Slicing a valley into transverse oscillators

A particle in two dimensions has H = −∇² + V with V = −2x² + (4x² + 2)²(y − x²/4)² (ħ²/2m = 1). E₀ is its lowest energy. Bound E₀ from below by solving for y at fixed x, and from above by a trial state.

Bounds are rounded outwards (lower ones down, upper ones up). Gaps and percentages come from the rounded numbers as printed.

At fixed x the y oscillator has energy at least 4x² + 2. So E₀ is at least the lowest level of a particle on the line, for which now V = 2x² + 2. That confines, though the original potential is unbounded below along the valley. Its ground state is even, so work on x > 0. For real W(x), integrating ‖ψ′ + Wψ‖² by parts gives H = A†A + U, with A = d/dx + W and U = V + W′ − W² (W(0) = 0 leaves no boundary term). As A†A ≥ 0, E₀ ≥ inf U, and a number lies under U if the difference can be written with no negative term.

With W = ax, U = (2 − a²)x² + a + 2, and inf U is largest near a = 1.41. For W = 7x/5,
  W′ = 7/5 and W² = 49x²/25
  U = x²/25 + 17/5
  U − 17/5 = x²/25 ≥ 0
so E₀ ≥ 17/5 = 3.4.

Upper bound, in the plane. Under ψ², let x and y − κx²/4 be independent Gaussians with variances α and β, and means 0. The Gaussian has ⟨H⟩ = 1/(4α) + 1/(4β) + ακ²/(16β) − 2α + β(48α² + 16α + 4) + (1 − κ)²(105α⁴ + 15α³ + 3α²/4), and α = 1/4, β = 1/6 and κ = 5/6 give E₀ ≤ 1 + 3/2 + 25/384 − 1/2 + 11/6 + 59/3072 = 12035/3072 < 3.92.

So 3.40 ≤ E₀ ≤ 3.92, a gap of 14% of E₀ itself. Numerically (uncertified) E₀ ≈ 3.653. On the same scale the lower bound misses it by 6.9%, and the upper by 7.3%. The problem on the line has its level near 3.414, so slicing causes 94% of the best lower bound's miss.